Frustration among 13 commuting Pauli strings on six qubits

Each site has a spin ½ with Pauli matrices X, Y, Z, and a string is a product of these. Using the relations among its commuting terms, find the lowest eigenvalue E₀ of
  (a) H = 2X₁Z₂Z₄ + 2X₁Z₃Z₆ − 2Z₁X₄X₆ − 3X₂X₄Z₅ + X₃Z₅X₆ + 3Z₄X₅Z₆ + 3Z₁Y₂Y₃X₅ + X₁Z₂X₅Z₆ − 2Z₁X₂Z₅X₆ + 3X₁Y₃Z₅Y₆ − 3Y₂Z₃X₄Y₅ + 2Z₂Y₃Y₅X₆ − 2X₃Z₄Y₅Y₆
  (b) H = −2X₁X₂Z₃ + 2Z₁X₃Z₆ − 2X₁Z₄X₆ − 3Z₃X₅X₆ − 4X₄Z₅Z₆ − 3Z₁Z₂Z₅Z₆ − 3Y₁Y₂Y₅Y₆ + 4Y₁Y₃Y₄Y₅ + 5Y₁X₃Z₄Y₆ − 3Z₁Y₃X₅Y₆ − 4Y₂X₃Z₄Y₅ + 5Z₂X₃X₄Z₆ − 3X₂Y₄Y₅Z₆
  (c) H = −3Z₁Z₂Z₄ − 3Z₁X₃Z₆ − 3X₁Y₄X₆ + 2Z₂X₃Z₅ + 2Z₃X₅X₆ − 3Y₁Y₂Z₃Z₄ − Y₁X₂Y₃Z₆ − 2Z₁Z₂Z₅Z₆ − 2X₁Z₃Y₄X₅ − Y₁Y₃X₄Y₅ − 3Y₁X₃Y₄Y₆ − X₁X₄Z₅Y₆ + 2Z₂X₃Z₄Z₆

(a) Give each string the sign that H favours: g₁ = −X₁Z₂Z₄, g₂ = −X₁Z₃Z₆, g₃ = Z₁X₄X₆, g₄ = X₂X₄Z₅, g₅ = −X₃Z₅X₆, g₆ = −Z₄X₅Z₆, g₇ = −Z₁Y₂Y₃X₅, g₈ = −X₁Z₂X₅Z₆, g₉ = Z₁X₂Z₅X₆, g₁₀ = −X₁Y₃Z₅Y₆, g₁₁ = Y₂Z₃X₄Y₅, g₁₂ = −Z₂Y₃Y₅X₆, g₁₃ = X₃Z₄Y₅Y₆. With the projectors uₖ = (1 − gₖ)/2,
  H = −29 + 4u₁ + 4u₂ + 4u₃ + 6u₄ + 2u₅ + 6u₆ + 6u₇ + 2u₈ + 4u₉ + 6u₁₀ + 6u₁₁ + 4u₁₂ + 4u₁₃.

Where a product is −1, at least one factor is −1. Among the frustrated products are
  g₁g₆g₈ = (X₁Z₂X₅Z₆)(−X₁Z₂X₅Z₆) = −1, so u₁ + u₆ + u₈ ≥ 1
  g₇g₉g₁₂ = (Z₂Y₃Y₅X₆)(−Z₂Y₃Y₅X₆) = −1, so u₇ + u₉ + u₁₂ ≥ 1
  g₃g₅g₇g₁₁ = (−Z₁X₃X₄Z₅)(−Z₁Y₂Y₃X₅)(Y₂Z₃X₄Y₅) = (−Y₂Z₃X₄Y₅)(Y₂Z₃X₄Y₅) = −1, so u₃ + u₅ + u₇ + u₁₁ ≥ 1
  g₁g₄g₁₀g₁₁g₁₃ = (X₁Y₂Y₄Z₅)(−X₁Y₃Z₅Y₆)(Y₂Z₃X₄Y₅)(X₃Z₄Y₅Y₆) = (−Y₂Y₃Y₄Y₆)(Y₂Z₃X₄Y₅)(X₃Z₄Y₅Y₆) = (−X₃Z₄Y₅Y₆)(X₃Z₄Y₅Y₆) = −1, so u₁ + u₄ + u₁₀ + u₁₁ + u₁₃ ≥ 1
With weights 2, 4, 2 and 2 they add up to 4u₁ + 2u₃ + 2u₄ + 2u₅ + 2u₆ + 6u₇ + 2u₈ + 4u₉ + 2u₁₀ + 4u₁₁ + 4u₁₂ + 2u₁₃ ≥ 10. No coefficient exceeds H's, so E₀ ≥ −29 + 10 = −19.

The strings g₁, g₂, g₃, g₄, g₅ and g₆ are independent, so some state has g₁ = −1, g₂ = g₃ = g₄ = g₅ = g₆ = 1. In it
  g₇ = g₁g₂g₃g₄g₅g₆ = −1
  g₈ = −g₁g₆ = 1
  g₉ = g₃g₄ = 1
  g₁₀ = g₂g₅ = 1
  g₁₁ = −g₁g₂g₄g₆ = 1
  g₁₂ = −g₁g₂g₅g₆ = 1
  g₁₃ = g₅g₆ = 1
It pays for g₁ and g₇, and has energy −29 + 4 + 6 = −19. The bounds meet, so E₀ = −19.

(b) Let g₁ = X₁X₂Z₃, g₂ = −Z₁X₃Z₆, g₃ = X₁Z₄X₆, g₄ = Z₃X₅X₆, g₅ = X₄Z₅Z₆, g₆ = Z₁Z₂Z₅Z₆, g₇ = Y₁Y₂Y₅Y₆, g₈ = −Y₁Y₃Y₄Y₅, g₉ = −Y₁X₃Z₄Y₆, g₁₀ = Z₁Y₃X₅Y₆, g₁₁ = Y₂X₃Z₄Y₅, g₁₂ = −Z₂X₃X₄Z₆, g₁₃ = X₂Y₄Y₅Z₆. Then
  H = −43 + 4u₁ + 4u₂ + 4u₃ + 6u₄ + 8u₅ + 6u₆ + 6u₇ + 8u₈ + 10u₉ + 6u₁₀ + 8u₁₁ + 10u₁₂ + 6u₁₃.

Among the frustrated products are
  g₂g₃g₉ = (Y₁X₃Z₄Y₆)(−Y₁X₃Z₄Y₆) = −1, so u₂ + u₃ + u₉ ≥ 1
  g₂g₄g₁₀ = (−Z₁Y₃X₅Y₆)(Z₁Y₃X₅Y₆) = −1, so u₂ + u₄ + u₁₀ ≥ 1
  g₇g₉g₁₁ = (−Y₂X₃Z₄Y₅)(Y₂X₃Z₄Y₅) = −1, so u₇ + u₉ + u₁₁ ≥ 1
  g₃g₅g₈g₁₀ = (X₁Y₄Z₅Y₆)(−Y₁Y₃Y₄Y₅)(Z₁Y₃X₅Y₆) = (−Z₁Y₃X₅Y₆)(Z₁Y₃X₅Y₆) = −1, so u₃ + u₅ + u₈ + u₁₀ ≥ 1
  g₄g₅g₈g₉ = (−Z₃X₄Y₅Y₆)(−Y₁Y₃Y₄Y₅)(−Y₁X₃Z₄Y₆) = (Y₁X₃Z₄Y₆)(−Y₁X₃Z₄Y₆) = −1, so u₄ + u₅ + u₈ + u₉ ≥ 1
With weights 1, 3, 6, 3 and 3 they add up to 4u₂ + 4u₃ + 6u₄ + 6u₅ + 6u₇ + 6u₈ + 10u₉ + 6u₁₀ + 6u₁₁ ≥ 16, so E₀ ≥ −43 + 16 = −27.

The strings g₁, g₂, g₃, g₄, g₅ and g₆ are independent, so some state has g₁ = g₂ = g₃ = g₄ = g₅ = g₆ = 1. In it
  g₇ = g₁g₄g₆ = 1
  g₈ = g₂g₃g₄g₅ = 1
  g₉ = −g₂g₃ = −1
  g₁₀ = −g₂g₄ = −1
  g₁₁ = g₁g₂g₃g₄g₆ = 1
  g₁₂ = g₂g₅g₆ = 1
  g₁₃ = g₁g₃g₄g₅ = 1
It pays for g₉ and g₁₀, and has energy −43 + 10 + 6 = −27. The bounds meet, so E₀ = −27.

(c) Let g₁ = Z₁Z₂Z₄, g₂ = Z₁X₃Z₆, g₃ = X₁Y₄X₆, g₄ = −Z₂X₃Z₅, g₅ = −Z₃X₅X₆, g₆ = Y₁Y₂Z₃Z₄, g₇ = Y₁X₂Y₃Z₆, g₈ = Z₁Z₂Z₅Z₆, g₉ = X₁Z₃Y₄X₅, g₁₀ = Y₁Y₃X₄Y₅, g₁₁ = Y₁X₃Y₄Y₆, g₁₂ = X₁X₄Z₅Y₆, g₁₃ = −Z₂X₃Z₄Z₆. Then
  H = −28 + 6u₁ + 6u₂ + 6u₃ + 4u₄ + 4u₅ + 6u₆ + 2u₇ + 4u₈ + 4u₉ + 2u₁₀ + 6u₁₁ + 2u₁₂ + 4u₁₃.

Among the frustrated products are
  g₁g₂g₁₃ = (Z₂X₃Z₄Z₆)(−Z₂X₃Z₄Z₆) = −1, so u₁ + u₂ + u₁₃ ≥ 1
  g₂g₃g₁₁ = (−Y₁X₃Y₄Y₆)(Y₁X₃Y₄Y₆) = −1, so u₂ + u₃ + u₁₁ ≥ 1
  g₃g₅g₉ = (−X₁Z₃Y₄X₅)(X₁Z₃Y₄X₅) = −1, so u₃ + u₅ + u₉ ≥ 1
With weights 4, 2 and 4 they add up to 4u₁ + 6u₂ + 6u₃ + 4u₅ + 4u₉ + 2u₁₁ + 4u₁₃ ≥ 10, so E₀ ≥ −28 + 10 = −18.

The strings g₁, g₂, g₃, g₄, g₅ and g₆ are independent, so some state has g₁ = g₃ = g₄ = g₅ = g₆ = 1, g₂ = −1. In it
  g₇ = −g₁g₂g₆ = 1
  g₈ = −g₂g₄ = 1
  g₉ = −g₃g₅ = −1
  g₁₀ = g₁g₃g₄g₅ = 1
  g₁₁ = −g₂g₃ = 1
  g₁₂ = −g₁g₂g₃g₄ = 1
  g₁₃ = −g₁g₂ = 1
It pays for g₂ and g₉, and has energy −28 + 6 + 4 = −18. The bounds meet, so E₀ = −18.